Superlattice of three kinds of layer, with ε₁, ε₂, ε₃, ε₄, ε₅, ε₆, ε₇ and ε₈

An infinite stack has layers of kinds A, B and C. A bracket is 1 if the layers that end at i match it, forwards or backwards, and 0 otherwise, where a dot matches any layer. The energy is the sum over i of w = ε₁[B] + ε₂[AB] + ε₃[AC] + ε₄[BC] + ε₅[A.A] + ε₆[A.B] + ε₇[ABA] + ε₈[C.C]. Bound the least energy per layer, E₀, over all sequences, for (ε₁, ε₂, ε₃, ε₄, ε₅, ε₆, ε₇, ε₈) = (4, −3, −3, −1, 2, 1, −2, 2), (5, 3, −1, −8, −4, −7, 6, 5) and (−1, 1, −3, −3, 1, −1, −1, 1).

A sequence is a walk v → v′ on 9 states, the last two symbols, and w(x) is the cost of appending x. For any function u, u(v′) − u(v) telescopes, so E₀ ≥ min [w + u(v′) − u(v)] over all steps. Any cycle's mean cost is an upper bound, and the best u reaches the minimum mean cycle.

For (4, −3, −3, −1, 2, 1, −2, 2), no step is cheaper than appending C to AA, so E₀ ≥ −3. Let fₖ(v) = min [w + fₖ₋₁(v′)], with f₀ = 0, be the least cost of k steps from v.

v | w(A) | w(B) | w(C) | f₁ | f₂ | f₃ | f₄
AA | 2 | 2 | −3 | −3 | −4 | −6 | −7
AB | −3 | 5 | −1 | −3 | −6 | −7 | −9
AC | −1 | 4 | 0 | −1 | −3 | −4 | −6
BA | 1 | 1 | −3 | −3 | −4 | −6 | −7
BB | −2 | 4 | −1 | −2 | −5 | −6 | −8
BC | −2 | 3 | 0 | −2 | −3 | −5 | −7
CA | 0 | 1 | −1 | −1 | −3 | −5 | −6
CB | −3 | 4 | 1 | −3 | −6 | −7 | −9
CC | −3 | 3 | 2 | −3 | −4 | −6 | −8

Cutting the walk into free pieces of k steps gives E₀ ≥ min fₖ/k = −3, −3, −7/3, −9/4. Karp's algorithm finds the cycle (ABACC), which gives E₀ ≤ −8/5, leaving gaps of 25%, 25%, 13%, 12%. Gaps are relative to the full range of the energy per layer, from the minimum to the maximum mean cycle, 28/5. Take u = min [fₖ + (8/5)k] over k = 0 to 4. Then no excess Δ = w + u(v′) − u(v) + 8/5 is negative:

v | u | Δ(A) | Δ(B) | Δ(C)
AA | −7/5 | 18/5 | 11/5 | 0
AB | −14/5 | 0 | 38/5 | 14/5
AC | 0 | 2/5 | 14/5 | 0
BA | −7/5 | 13/5 | 6/5 | 0
BB | −9/5 | 0 | 28/5 | 9/5
BC | −3/5 | 0 | 12/5 | 3/5
CA | −1/5 | 2/5 | 0 | 4/5
CB | −14/5 | 0 | 33/5 | 24/5
CC | −8/5 | 0 | 17/5 | 18/5

Δ vanishes along CC → CA → AB → BA → AC → CC, which repeats (ABACC), so E₀ = (ε₁ + 2ε₂ + 2ε₃ + ε₅ + ε₇)/5 = −8/5. No other cycle ties. A cheapest fault, …(ABACC) AACC (ABACC)…, pays 2/5 on CA → AA. Now vary ε₈ alone. As E₀ is concave, certificates at the crossings and limits (not shown) prove the whole table.

a ground state | E₀ | range
(C) | ε₈ | ε₈ ≤ −4
(AC) | (ε₈ − 4)/2 | −4 ≤ ε₈ ≤ 0
(ACC) | (ε₈ − 6)/3 | 0 ≤ ε₈ ≤ 6/5
(ABACC) | −8/5 | ε₈ ≥ 6/5

For (5, 3, −1, −8, −4, −7, 6, 5), no step is cheaper than appending B to AC, so E₀ ≥ 5 − 8 − 7 = −10.

v | w(A) | w(B) | w(C) | f₁ | f₂ | f₃ | f₄ | f₅
AA | −4 | 1 | −1 | −4 | −11 | −15 | −22 | −26
AB | 5 | −2 | −8 | −8 | −16 | −18 | −22 | −27
AC | −5 | −10 | 0 | −10 | −13 | −21 | −21 | −27
BA | −7 | 8 | −1 | −7 | −11 | −18 | −22 | −29
BB | −4 | 5 | −8 | −8 | −16 | −16 | −22 | −27
BC | −8 | −3 | 0 | −8 | −8 | −14 | −19 | −25
CA | 0 | 8 | 4 | 0 | −6 | −11 | −17 | −22
CB | 3 | 5 | −3 | −3 | −11 | −11 | −17 | −22
CC | −1 | −3 | 5 | −3 | −6 | −14 | −14 | −20

So E₀ ≥ min fₖ/k = −10, −8, −7, −11/2, −29/5. Karp's algorithm finds the cycle (AACBC), which gives E₀ ≤ −22/5, leaving gaps of 51%, 33%, 24%, 10%, 13%. Gaps are relative to the full range, 109/10. Take u = min [fₖ + (22/5)k] over k = 0 to 5. Then no excess Δ = w + u(v′) − u(v) + 22/5 is negative:

v | u | Δ(A) | Δ(B) | Δ(C)
AA | −22/5 | 2/5 | 13/5 | 0
AB | −36/5 | 48/5 | 12/5 | 0
AC | −39/5 | 36/5 | 0 | 57/5
BA | −7 | 0 | 61/5 | 13/5
BB | −36/5 | 3/5 | 47/5 | 0
BC | −18/5 | 0 | 14/5 | 36/5
CA | 0 | 0 | 26/5 | 3/5
CB | −11/5 | 13/5 | 22/5 | 0
CC | −4/5 | 21/5 | 0 | 47/5

Δ vanishes along BC → CA → AA → AC → CB → BC, which repeats (AACBC), so E₀ = (ε₁ + 2ε₃ + 2ε₄ + 2ε₆ + ε₈)/5 = −22/5. No other cycle ties. A cheapest fault, …(AACBC) AAACBC (AACBC)…, pays 2/5 on AA → AA. Now vary ε₈ alone.

a ground state | E₀ | range
(C) | ε₈ | ε₈ ≤ −27/2
(ACBC) | (2ε₈ − 27)/4 | −27/2 ≤ ε₈ ≤ 9/2
(AACBC) | (ε₈ − 27)/5 | 9/2 ≤ ε₈ ≤ 7
(A) | −4 | ε₈ ≥ 7

For (−1, 1, −3, −3, 1, −1, −1, 1), no step is cheaper than appending B to AC, so E₀ ≥ −1 − 3 − 1 = −5.

v | w(A) | w(B) | w(C) | f₁ | f₂ | f₃ | f₄
AA | 1 | −1 | −3 | −3 | −8 | −10 | −14
AB | 1 | −2 | −3 | −3 | −7 | −9 | −14
AC | −2 | −5 | 0 | −5 | −7 | −11 | −13
BA | −1 | 0 | −3 | −3 | −8 | −10 | −14
BB | 0 | −1 | −3 | −3 | −7 | −9 | −14
BC | −4 | −4 | 0 | −4 | −6 | −11 | −13
CA | 0 | 0 | −2 | −2 | −7 | −9 | −13
CB | 1 | −1 | −2 | −2 | −6 | −8 | −13
CC | −3 | −4 | 1 | −4 | −6 | −10 | −12

So E₀ ≥ min fₖ/k = −5, −4, −11/3, −7/2. Karp's algorithm finds the cycle (ACBC), which gives E₀ ≤ −13/4, leaving gaps of 41%, 18%, 9.8%, 5.9%. Gaps are relative to the full range, 17/4. Take u = min [fₖ + (13/4)k] over k = 0 to 4. Then no excess Δ = w + u(v′) − u(v) + 13/4 is negative:

v | u | Δ(A) | Δ(B) | Δ(C)
AA | −3/2 | 17/4 | 11/4 | 0
AB | −1 | 15/4 | 5/4 | 0
AC | −7/4 | 5/2 | 0 | 17/4
BA | −3/2 | 9/4 | 15/4 | 0
BB | −1 | 11/4 | 9/4 | 0
BC | −5/4 | 0 | 1/2 | 15/4
CA | −1/2 | 9/4 | 11/4 | 0
CB | 0 | 11/4 | 5/4 | 0
CC | −3/4 | 1/2 | 0 | 17/4

Δ vanishes along BC → CA → AC → CB → BC, which repeats (ACBC), so E₀ = (ε₁ + 2ε₃ + 2ε₄ + 2ε₆ + 2ε₈)/4 = −13/4. No other cycle ties. A cheapest fault, …(ACBC) BC (ACBC)…, pays 1/2 on BC → CB. Now vary ε₄ alone.

a ground state | E₀ | range
(BC) | ε₄ | ε₄ ≤ −7/2
(ACBC) | (2ε₄ − 7)/4 | −7/2 ≤ ε₄ ≤ −1/2
(AC) | −2 | ε₄ ≥ −1/2